A moment bootstrap for the t–J model on the square bilayer at n = 5/8

Spin-½ electrons move on an infinite two-dimensional lattice with sites A and B in each cell, and the operators c are projected so that no site is doubly occupied. Each cell's bonds, with the far end's cell offset in brackets, are of two types:
  α: A–A(1,0), B–B(1,0), A–A(0,1), B–B(0,1), with t = 1, J = 0.5
  β (between the layers): A–B, with t = 1.5, J = 1.12
Each site has five bonds.

  H = Σ_bonds [−t T_ij + J(S_i·S_j − (1/4) n_i n_j)],

with T_ij = Σ_σ (c†_iσ c_jσ + h.c.), n_i = n_i↑ + n_i↓ and S_i the spin at i. There are n = 5/8 electrons per site, or 5/4 per cell, and e is the ground-state energy per site. Which families of operators raise the lower bound on e most?

Bounds on e are rounded outwards (lower ones down, upper ones up), and a tiny safety margin can shift even round values. Gaps and percentages come from the rounded bounds.

For any operators O_a, the matrix ⟨O_a† O_b⟩ is positive semidefinite. The expectation values (moments) of a ground state averaged over the symmetries of H obey this. So the least energy of all symmetric moments that do, and that have the given density, is a lower bound, which a sum of squares certifies. Sites are named by position, so B10 is site B of cell (1,0). The equation of motion
  [c↑(A11), H] = −[c↑(A01) + c↑(A10) + c↑(A12) + c↑(A21)] − 1.5 c↑(B11) − 0.125 [n(A01) + n(A10) + n(A12) + n(A21)] c↑(A11) + 0.25([S(A01) + S(A10) + S(A12) + S(A21)]·σ c(A11))↑ + 0.5 n(A11) [c↑(A01) + c↑(A10) + c↑(A12) + c↑(A21)] − (S(A11)·σ [c(A01) + c(A10) + c(A12) + c(A21)])↑ − 0.28 n(B11) c↑(A11) + 0.56(S(B11)·σ c(A11))↑ + 0.75 n(A11) c↑(B11) − 1.5(S(A11)·σ c(B11))↑
suggests which O to try, with σ the Pauli matrices.

Positive density matrices on single bonds, kept throughout, give e ≥ −2.4526. At that optimum the amplitudes g = ⟨c†_i↑ c_j↑⟩ around a site have Σg² = 5 × 0.1875² ≈ 0.176, within Pauli's limit ⟨n↑⟩(1 − ⟨n↑⟩) = 0.313 × 0.687 ≈ 0.215. Operators are taken from windows: those of radius 0 to 4, counted in bonds, around the site A00 hold 1, 6, 18, 38 and 66 sites. Taking as O every c_i and c†_i in the largest window gives −1.9936. That optimum has Σg² = 4 × 0.123² + 0.150² ≈ 0.083. The site is empty, spin up or spin down with probabilities 0.375, 0.3125 and 0.3125, and Cauchy–Schwarz limits Σg² to 0.375 × 0.3125 ≈ 0.117. With windows of radius 0, 1, 2, 3 and 4 this bound is −2.4526, −2.1870, −2.0659, −2.0103 and −1.9936.

Upper bounds come from trial states. Uncorrelated sites, filled at random, have energy −39/256. A Fermi sea with one fixed spin direction on each site (a net spin of 0.31 per site) gives e ≤ −0.9689. Separate strips holding 4/5 of the bonds, in matrix-product states of bond dimension 120, give e ≤ −1.1836. A gap is the distance from a lower bound to −1.1836, relative to the energy −39/256 + 1.1836 ≈ 1.0313 gained over the uncorrelated sites.

Each round now tries every remaining family and keeps the best. One-site operators fill the window of radius 3, and the others that of radius 2, which has 25 bonds. Here a pair i, j is a bond; a triple i, j, k is any three connected sites; l is two bonds from i; ñ_i = n_i − 2/3. Adjoints and all spin components are included. The 5-site ρ is the density matrix of the sites A00 B00 A01 B01 A10. Each entry is the rise of the rounded lower bound, in percent of the distance 0.8100 from −1.9936 to the upper bound, and 0 stands for anything under 0.05.
family | new moments at first | round 1 | round 2
{n_i, S_i, c†_i c_j} | 217 | 15.3 | 0.3
c_i c_j | 56 | 0 | 0
ñ_i c_j | 172 | 14.3 | 1.3
S_i c_j | 249 | 67.3 | kept
S_i S_j | 77 | 10.0 | 0
c_i c_j c_k | 969 | 0 | 0
S_i c_l | 748 | 0.1 | 2.6
5-site ρ | 467 | 40.6 | 0.7
Once S_i c_j is in, the gain from S_i c_l grows from 0.1% to 2.6%. Most of what 5-site ρ offered in round 1 is also supplied by S_i c_j. Most of what {n_i, S_i, c†_i c_j} offered in round 1 is also supplied by S_i c_j.

In the ladder each row adds to those above it. The last columns are some uncertified means at one optimum. Sums and limits use their unrounded values.
added | moments | largest matrix | seconds for this solve alone | lower bound | gap | T_ij on α | S_i·S_j on α | n_i n_j on α | T_ij on β | S_i·S_j on β | Σg² | its Cauchy–Schwarz limit
bonds only | 7 | 2 | <0.1 | −2.4526 | 123% | 0.750 | −0.188 | 0.250 | 0.750 | −0.188 | 0.176 | 0.117
c_i | 49 | 66 | 0.1 | −1.9936 | 79% | 0.491 | −0.285 | 0.380 | 0.601 | −0.243 | 0.083 | 0.117
S_i c_j | 298 | 116 | 0.9 | −1.4481 | 26% | 0.360 | −0.118 | 0.417 | 0.483 | −0.166 | 0.047 | 0.117
S_i c_l | 1456 | 220 | 20 | −1.4269 | 24% | 0.376 | −0.076 | 0.415 | 0.468 | −0.166 | 0.049 | 0.117
A spin with five neighbours has Σ_j S_i·S_j ≥ −1.75. In the row 'c_i', a site holds a spin with probability 0.625, which allows −1.094, yet the sum is −1.382. The later rows respect this to 0.01.

From the bound −1.4269 after round 2, leaving out c_i costs 0.9367; S_i c_j costs 0.5662; S_i c_l costs 0.0212.

The gap 0.2433 of the best bound splits among the terms of H by the difference of their uncertified means:
term | coefficient per site | mean in the bound | in the best trial state | part of the gap
T_ij on α bonds | −2 | 0.376 | 0.251 | 0.250
S_i·S_j on α bonds | 1 | −0.076 | −0.021 | 0.055
n_i n_j on α bonds | −0.25 | 0.415 | 0.368 | 0.012
T_ij on β bonds | −0.75 | 0.468 | 0.520 | −0.039
S_i·S_j on β bonds | 0.56 | −0.166 | −0.233 | −0.038
n_i n_j on β bonds | −0.14 | 0.366 | 0.343 | 0.003

Result: −1.4269 ≤ e ≤ −1.1836, a gap of 24%. The best mean-field energy found, −0.9689, is too high by 0.2147 to 0.4580.